Josephson array at offset charge 1/2 on the dimerized chain: moment bootstrap

On the infinite dimerized chain (odd and even bonds alternate), each site has a phase θ and an integer charge n = −i∂/∂θ. A site has 1 odd bond and 1 even bond. With ν = n − 1/2 and θ_ij = θ_i − θ_j,
H = ½ Σ ν_i² − Σ_odd cos θ_ij − ¼ Σ_even cos θ_ij.
Bound the ground-state energy per site, e.

Bounds and proved ranges are rounded outwards (lower ends down, upper ends up). Gaps come from the rounded bounds.

A first lower bound is an uncertainty relation. Let C + iS = exp i(θ − θ_odd) + ¼ exp i(θ − θ_even) around a site, so that C² + S² ≤ 25/16. For A = ν − i(1/2)S, A†A ≥ 0 reads ν² ≥ ½C − ¼S². A site's energy is at least ½ν² − ½C ≥ (1/8)C² − ¼C − 25/128, so e ≥ −41/128. Using instead ν² ≥ 1/4 and C ≤ 5/4 gives −1/2.

Trial states give the upper bounds −0.1293 from a mean-field product with ⟨n⟩ = 0.50 and |⟨exp iθ⟩| = 0.73; −0.1875 from a product of clusters of 4 sites; −0.1755, −0.1951, −0.1956 and −0.1957 from matrix-product states of bond dimension 2, 4, 8 and 12.

The bootstrap works with the moments of a large periodic lattice's ground state, which stays a ground state when averaged over the space group, complex conjugation, the global phase and (θ, ν) → (−θ, −ν). Let 1 be a neighbour of site 0 across an odd bond and 2 be a neighbour across an even bond, and average over the choices. Products are Weyl-ordered. Then
e = ½⟨ν²⟩ − ½⟨cos(θ₀ − θ₁)⟩ − (1/8)⟨cos(θ₀ − θ₂)⟩.
Minimizing this under constraints that the ground state obeys gives a lower bound. For any operators O, the matrix ⟨O†O′⟩ is positive (positivity), and ⟨[H, O]⟩ = 0 (stationarity). As no O can lower the energy, the matrix G(O, O′) = ½⟨O†[H, O′] + O′†[H, O]⟩ is positive too (stability). For example,
⟨[H, ν₀ exp i(θ₀ − θ₁)]⟩ = −1/2 − (1/8)⟨cos(θ₁ − θ₂)⟩ − ⟨ν₀ν₁ cos(θ₀ − θ₁)⟩ + ⟨ν₀² cos(θ₀ − θ₁)⟩ + ½⟨cos(2θ₀ − 2θ₁)⟩ + (1/8)⟨cos(2θ₀ − θ₁ − θ₂)⟩ = 0
⟨[H, ν₀ exp i(θ₀ − θ₂)]⟩ = −1/8 − ½⟨cos(θ₁ − θ₂)⟩ − ⟨ν₀ν₂ cos(θ₀ − θ₂)⟩ + ⟨ν₀² cos(θ₀ − θ₂)⟩ + (1/8)⟨cos(2θ₀ − 2θ₂)⟩ + ½⟨cos(2θ₀ − θ₁ − θ₂)⟩ = 0
G(ν, ν) = ½⟨cos(θ₀ − θ₁)⟩ + (1/8)⟨cos(θ₀ − θ₂)⟩
G(exp(iθ), exp(iθ)) = 1/2
G(ν exp(iθ), ν exp(iθ)) = 1/8 + (3/2)⟨ν²⟩ + ½⟨cos(θ₀ − θ₁)⟩ + (1/8)⟨cos(θ₀ − θ₂)⟩
G(exp(iθ), ν exp(iθ)) = 1/4 + ⟨ν²⟩

The first rung is positivity for the operators 1, ν₀, and ν_j and exp ±iθ_0j for the 2 neighbours j of site 0. Later rungs add stationarity and stability, which grow with the moments in use, and these groups of operators (not counting any that the first rung has):
phases (15 operators): exp iθ within seven steps
far (24 operators): ν and exp iθ_ij on bonds with an end within four steps
two-step (6 operators): exp iθ_ik for two-step paths ijk that contain site 0
doubles (18 operators): exp 2iθ_ij on bonds with an end within two steps, and exp ±i(θ_ji + θ_jk) for paths ijk that contain site 0
kicks (38 operators): exp iθ_i times 1, ν_i, ν_j or exp iθ_ij on the same bonds
currents (24 operators): ν_i exp ±iθ_ij there
integers: ⟨O†N(N − 1)O′⟩ is positive for phase factors O, as N = n₀ or n₀ + n_j is a whole number
Each dual certificate is checked in interval arithmetic. Its residual is controlled by a priori bounds from ⟨ν²⟩ ≤ 1.6, which holds because e is at most the energy of n = 0.

Each row keeps the earlier constraints. Where there was a choice, the first column shows the gap that each candidate would leave, and the best was taken. Gaps to −0.1957 are relative to the best trial state's gain over the state n = 0, which is 1/8 + 0.1957 = 0.3207.
gap if added | added | moments | largest matrix | e ≥ | gap | seconds (other candidates excluded)
– | first rung | 10 | 8 | −0.2872 | 29% | 0.01
phases 29%, far 25%, two-step 26%, doubles 15%, kicks 12%, currents 14%, integers 28%, stationarity 29%, stability 29% | kicks | 113 | 38 | −0.2357 | 12% | 0.04
phases 12%, far 12%, two-step 12%, doubles 12%, currents 12%, integers 12%, stationarity 12%, stability 11% | stability | 397 | 38 | −0.2317 | 11% | 0.2
phases 11%, far 10%, two-step 11%, doubles 10%, currents 8.8%, integers 7.5%, stationarity 11% | integers | 439 | 38 | −0.2198 | 7.5% | 0.3
phases 7.3%, far 7.4%, two-step 7.4%, doubles 7.5%, currents 6.7%, stationarity 7.4% | currents | 523 | 38 | −0.2171 | 6.7% | 0.4
phases 6.5%, far 6.2%, two-step 6.3%, doubles 6.0%, stationarity 6.3% | doubles | 817 | 50 | −0.2151 | 6.0% | 1
phases 5.9%, far 5.0%, two-step 5.6%, stationarity 5.9% | far | 1015 | 74 | −0.2118 | 5.0% | 2
phases 5.0%, two-step 4.7%, stationarity 4.8% | two-step | 1176 | 80 | −0.2107 | 4.7% | 3
phases 4.7%, stationarity 4.4% | stationarity | 1176 | 80 | −0.2098 | 4.4% | 3
– | phases | 1270 | 80 | −0.2098 | 4.4% | 3
The last rung has 126 stationarity equations. Its gap is 6.6% without currents, 6.5% without integers, 5.2% without far, 5.2% without doubles, 4.8% without two-step, 4.7% without stability, 4.7% without stationarity and still 4.4% without kicks or without phases.

Some optimal moments of the first and last rungs follow. They are uncertified, and quantities at an optimum use their unrounded values. Extremizing a moment on the last rung, with the energy held below the best trial state's, proves a range for it. A dash marks a first-rung moment that isn't in e.
moment | first rung | last rung | proved range
⟨ν²⟩ | 0.234 | 0.361 | 0.333 to 0.420
⟨cos(θ₀ − θ₁)⟩ | 0.661 | 0.664 | 0.615 to 0.682
⟨cos(θ₀ − θ₂)⟩ | 0.59 | 0.46 | 0.22 to 0.55
⟨ν₀ν₁⟩ | – | −0.24 | −0.32 to −0.14
⟨cos(2θ₀ − 2θ₁)⟩ | – | 0.196 | 0.180 to 0.224
At the last optimum, G(exp(iθ), ν exp(iθ))² ≤ G(exp(iθ), exp(iθ)) G(ν exp(iθ), ν exp(iθ)) reads 0.611² ≤ 0.500 × 1.06. Maximizing e under the same constraints, with no trial state, gives e ≤ −0.0545. In all, −0.2098 ≤ e ≤ −0.1957. Fitted to the last rung's moments, the operator A ≈ ν₀ − 0.84i Σ_odd sin θ_0j − 0.34i Σ_even sin θ_0j + 0.14i Σ_odd sin 2θ_0j + 0.067i Σ_even sin 2θ_0j has ⟨A†A⟩ = 0.033 before rounding, against 0.36 for its first term alone, so its square is a nearly tight constraint.

With kicks, stability, integers, currents and doubles added, at other Josephson couplings:
factor | e ≥ | trial state's e | ⟨ν²⟩
1/4 | 0.0534 | 0.0567 | 0.250 to 0.277
1/2 | −0.0285 | −0.0206 | 0.258 to 0.326
2 | −0.642 | −0.619 | 0.42 to 0.65
4 | −1.608 | −1.574 | 0.70 to 0.95